At which order in the interaction does each density-matrix bound fail? 1,3,4-thiadiazole (C₂H₂N₂S), (10e, 9o)

The model geometry is planar C2v, with these bond lengths in Å: C1–N1, C2–N2 1.28; each C–S 1.74; N1–N2 1.32; C1–H1, C2–H2 1.07. Angles: C2–S–C1 85°, H1–C1–S 122°. H is the Coulomb Hamiltonian of 10 electrons in the 9 active orbitals of a ¹A₁ CASSCF/def2-SVP solution, with 17 inner orbitals (10 a₁, 1 b₁, 6 b₂) kept full. The orbitals listed are the canonical Hartree–Fock orbitals of this H. This finite model is defined by its integrals in double precision, and its lower bounds say nothing about the continuum.

Orbitals (C2v labels; main atomic weights):
1 (a₁): σ(C–H); H 1s 42%, C 2p 37%
2 (b₂): σ(C–H); H 1s 43%, C 2p 40%
3 (b₁): π(C–N, N–N, C–S); N 2p 52%, C 2p 34%
4 (b₁): mixed π; S 3p 72%, N 2p 27%
5 (a₂): π(C–N); C 2p 65%, N 2p 34%
6 (b₁): π*(C–N, C–S); C 2p 64%, N 2p 21%
7 (a₂): π*(C–N, N–N); N 2p 65%, C 2p 35%
8 (a₁): σ*(C–H); H 1s 55%, C 2s 20%
9 (b₂): σ*(C–H); H 1s 55%, C 2p 24%

The determinant Φ with occupations |222220000⟩ lies at −582.9973 hartree. E is H's lowest singlet eigenvalue, in millihartree (mEh) from there, and −E will be called the correlation energy. Now let F be Φ's Fock operator and H(λ) = F + λ(H − F), with integrals again in double precision. E(λ) is its lowest singlet eigenvalue minus ⟨Φ|H(λ)|Φ⟩. How do the lower bounds on E(λ)/λ² depend on λ?

Energy bounds are rounded outwards (lower ones down, upper ones up). The gaps and percentages that follow come from the printed numbers.

⟨H⟩ is linear in the one- and two-electron density matrices (the moments), so its minimum under conditions that every state obeys is a lower bound, here certified in interval arithmetic. The minimizing moments are called the optimum. With annihilators a, occupations n = a†a and their total N, ⟨B†B⟩ ≥ 0 for any linear combination B of monomials aa (D), a†a† (Q) or a†a (G). For aaa (T1) or a†aa (T2), the three-electron terms cancel in ⟨B†B + BB†⟩ ≥ 0. The moments are spin-invariant, and obey the sum rules ⟨X(N − 10)⟩ = ⟨XS_z⟩ = 0 for X = 1 or a†a.

The orbital energies are −745, −728, −612, −417, −399, 163, 273, 693, 708 mEh. As λ → 0, E/λ² tends to the MP2 energy. In it, moving electrons i,j → a,b gives −c(x² + y² − xy)/Δ, with the repulsion integrals x = (i,a|j,b) and y = (i,b|j,a), the rise Δ in orbital energies, and c = 1, 2 or 4 orderings of the indices. The largest terms are:
1,2 → 8,9: (1,8|2,9) = 86 and (1,9|2,8) = 82, so −4×(86² + 82² − 86×82)/2874 = −9.8
3,5 → 6,7: (3,6|5,7) = 65 and (3,7|5,6) = 47, so −4×(65² + 47² − 65×47)/1447 = −9.3
5,5 → 7,7: (5,7|5,7) = 90, so −90²/1344 = −6.0
5,5 → 6,6: (5,6|5,6) = 81, so −81²/1124 = −5.8
4,5 → 6,7: (4,6|5,7) = −37 and (4,7|5,6) = 2, so −4×(37² + 2² + 37×2)/1252 = −4.6
2,2 → 9,9: (2,9|2,9) = 87, so −87²/2872 = −2.6
3,3 → 7,7: (3,7|3,7) = 67, so −67²/1770 = −2.5
From unrounded integrals, all terms add up to −61.46 (uncertified).

Bounds on E/λ², from above by the numerically exact full-CI state Ψ, with each gap as a share of that correlation energy. Pauli caps each spin orbital at one electron, and – was not solved. At λ = 2, the lowest state is no longer one that resembles Φ.
λ | weight of Φ | upper | D+Pauli | DQ | DG | DQG | DQG+T1 | DQG+T1+T2
1/32 | 0.99996 | −62.135 | −119742 (192613%) | −224.9 (262%) | −72.51 (17%) | −67.48 (8.6%) | −63.149 (1.6%) | –
1/16 | 0.99985 | −62.823 | −60364 (95986%) | −223.6 (256%) | −73.35 (17%) | −68.23 (8.6%) | −63.809 (1.6%) | –
1/8 | 0.9994 | −64.2504 | −30672 (47638%) | −221.6 (245%) | −75.11 (17%) | −69.79 (8.6%) | −65.193 (1.5%) | −64.2511 (0.0011%)
1/4 | 0.9973 | −67.3337 | −15841 (23426%) | −219.8 (226%) | −78.97 (17%) | −73.19 (8.7%) | −68.236 (1.3%) | −67.3368 (0.0046%)
1/2 | 0.9864 | −74.6190 | −8592 (11414%) | −222.4 (198%) | −88.28 (18%) | −81.34 (9.0%) | −75.599 (1.3%) | −74.6394 (0.027%)
1 | 0.908 | −96.3466 | −4953 (5041%) | −968 (905%) | −117.1 (22%) | −106.03 (10%) | −98.113 (1.8%) | −96.5219 (0.18%)
2 | 0.010 | −216.8078 | −3171 (1363%) | −1570 (624%) | −244.7 (13%) | −223.20 (2.9%) | −217.559 (0.35%) | −216.9746 (0.077%)
−1/2 | 0.9934 | −52.5539 | −14964 (28374%) | −347 (560%) | −61.23 (17%) | −57.43 (9.3%) | −54.361 (3.4%) | −52.5652 (0.022%)
−1 | 0.980 | −46.0822 | −9025 (19485%) | −1904 (4032%) | −54.95 (19%) | −51.84 (12%) | −48.76 (5.8%) | −46.1494 (0.15%)
seconds at λ = 1 | – | – | 0.2 | 0.3 | 0.4 | 0.5 | 1.4 | 8.3

If a gap in E goes as λᵖ, then doubling λ multiplies the gap in E/λ² by 2ᵖ⁻².
conditions | λ | p
D+Pauli | 1/32 to 1/16 | 2 + log₂(60301.177/119679.865) = 1.0
DQ | 1/32 to 1/16 | 2 + log₂(160.777/162.765) = 2.0
DG | 1/32 to 1/16 | 2 + log₂(10.527/10.375) = 2.0
DQG | 1/32 to 1/16 | 2 + log₂(5.407/5.345) = 2.0
DQG+T1 | 1/32 to 1/16 | 2 + log₂(0.986/1.014) = 2.0
DQG+T1+T2 | 1/4 to 1/2 | 2 + log₂(0.0204/0.0031) = 4.7
To judge by these couplings: D+Pauli fails already at first order; DQ, DG, DQG and DQG+T1 get the second-order (MP2) term wrong; DQG+T1+T2 has an error that falls much faster than λ².

An eigenvalue is the least value of a condition's mean square over B with coefficients of norm 1. These are uncertified, like the moments below (– if above −10⁻⁵).
λ | 1/8 | 1/4 | 1/2 | 1 | 2 | −1/2 | −1
G at the DQ optimum | −0.0088 | −0.033 | −0.12 | −3.0 | −3.0 | −0.19 | −3.0
T1 at the DQG optimum | −0.00006 | −0.00028 | −0.0013 | −0.0089 | −0.063 | −0.00070 | −0.0024
T2 at the DQG optimum | −0.00012 | −0.00054 | −0.0027 | −0.015 | −0.10 | −0.0013 | −0.0040

At λ = 1/4, the DQ optimum violates G, for example on orbitals 6 [π*(C–N, C–S)] and 7 [π*(C–N, N–N)]. Take B₁ = a†₇↑a₆↓ and B₂ = a†₆↑a₇↓.
rounded mean of | Ψ | DQ
B₁†B₁ = n₆↓(1−n₇↑) = n₆↓ − n₆↓n₇↑ | 0.0008 | −0.0009
B₂†B₂ = (1−n₆↑)n₇↓ = n₇↓ − n₆↑n₇↓ | 0.0007 | −0.0009
B₁†B₂ = a†₆↓a₇↑a†₆↑a₇↓ = −a†₆↑a†₆↓a₇↓a₇↑ | −0.0006 | −0.0027
The last column's −0.0009 for B₁ is already impossible, and the cross term makes it worse. For B = B₁ + B₂, ⟨B†B⟩ = −0.0009 − 0.0009 − 2×0.0027 = −0.0072, against 0.0003 in Ψ.

At λ = 1/4, the DQG optimum violates T1, for example on orbitals 1, 2 [σ(C–H)], 6 [π*(C–N, C–S)] and 8, 9 [σ*(C–H)]. Take B₁ = a₉↑a₆↑a₁↓ and B₂ = a₈↑a₆↑a₂↓ (braces are anticommutators).
rounded mean of | Ψ | DQG
{B₁†, B₁} = n₁↓n₆↑n₉↑ + (1−n₁↓)(1−n₆↑)(1−n₉↑) = 1 − n₁↓ − n₆↑ − n₉↑ + n₁↓n₆↑ + n₁↓n₉↑ + n₆↑n₉↑ | 0.00016 | 0.00002
{B₂†, B₂} = n₂↓n₆↑n₈↑ + (1−n₂↓)(1−n₆↑)(1−n₈↑) | 0.00016 | −0.00002
{B₁†, B₂} = [n₆↑ + (1−n₆↑)]a†₁↓a†₉↑a₈↑a₂↓ = a†₁↓a†₉↑a₈↑a₂↓ | −0.00013 | −0.00009
The last column's −0.00002 for B₂ is already impossible, and the cross term makes it worse. For B = B₁ + B₂, ⟨B†B + BB†⟩ = 0.00002 − 0.00002 − 2×0.00009 = −0.00018, against 0.00006 in Ψ.

At λ = 1/4, the DQG optimum violates T2, for example on orbitals 5 [π(C–N)], 6 [π*(C–N, C–S)] and 7 [π*(C–N, N–N)]. Take B₁ = a†₇↓a₆↑a₅↑ and B₂ = a†₆↓a₇↑a₅↑.
rounded mean of | Ψ | DQG
{B₁†, B₁} = n₅↑n₆↑(1−n₇↓) + (1−n₅↑)(1−n₆↑)n₇↓ = n₇↓ + n₅↑n₆↑ − n₅↑n₇↓ − n₆↑n₇↓ | 0.00059 | 0.00062
{B₂†, B₂} = n₅↑(1−n₆↓)n₇↑ + (1−n₅↑)n₆↓(1−n₇↑) | 0.00069 | 0.00043
{B₁†, B₂} = −[n₅↑ + (1−n₅↑)]a†₆↑a†₆↓a₇↓a₇↑ = −a†₆↑a†₆↓a₇↓a₇↑ | −0.00059 | −0.00062
In the last column the cross term's size exceeds the Cauchy–Schwarz limit √(0.00062×0.00043) = 0.00052. For B = B₁ + B₂, ⟨B†B + BB†⟩ = 0.00062 + 0.00043 − 2×0.00062 = −0.00019, against 0.00010 in Ψ.

At λ = 2, the DQ optimum violates G, for example on orbitals 2 [σ(C–H)], 3 [π(C–N, N–N, C–S)], 7 [π*(C–N, N–N)] and 8 [σ*(C–H)]. Take B₁ = a†₃↑a₈↓ and B₂ = a†₇↑a₂↓.
rounded mean of | Ψ | DQ
B₁†B₁ = (1−n₃↑)n₈↓ = n₈↓ − n₃↑n₈↓ | 0.036 | −0.204
B₂†B₂ = n₂↓(1−n₇↑) = n₂↓ − n₂↓n₇↑ | 0.500 | −0.227
B₁†B₂ = a†₈↓a₃↑a†₇↑a₂↓ = a†₇↑a†₈↓a₃↑a₂↓ | −0.003 | 1.117
The last column's −0.227 for B₂ is already impossible, and the cross term makes it worse. For B = B₁ − B₂, ⟨B†B⟩ = −0.204 − 0.227 − 2×1.117 = −2.665, against 0.542 in Ψ.

At λ = −1, the DG optimum violates Q, for example on orbitals 4 [mixed π], 5 [π(C–N)], 6 [π*(C–N, C–S)] and 7 [π*(C–N, N–N)]. Take B₁ = a†₅↓a†₆↑ and B₂ = a†₄↑a†₇↓.
rounded mean of | Ψ | DG
B₁†B₁ = (1−n₅↓)(1−n₆↑) = 1 − n₅↓ − n₆↑ + n₅↓n₆↑ | 0.0045 | 0.0029
B₂†B₂ = (1−n₄↑)(1−n₇↓) = 1 − n₄↑ − n₇↓ + n₄↑n₇↓ | 0.0023 | 0.0014
B₁†B₂ = a₆↑a₅↓a†₄↑a†₇↓ = a†₄↑a†₇↓a₆↑a₅↓ | 0.0023 | 0.0037
In the last column the cross term's size exceeds the Cauchy–Schwarz limit √(0.0029×0.0014) = 0.0020. For B = B₁ − B₂, ⟨B†B⟩ = 0.0029 + 0.0014 − 2×0.0037 = −0.0031, against 0.0022 in Ψ.

The DQ gap is 42 times the DG gap with repulsion (λ = 1), and 210 times it with attraction (λ = −1).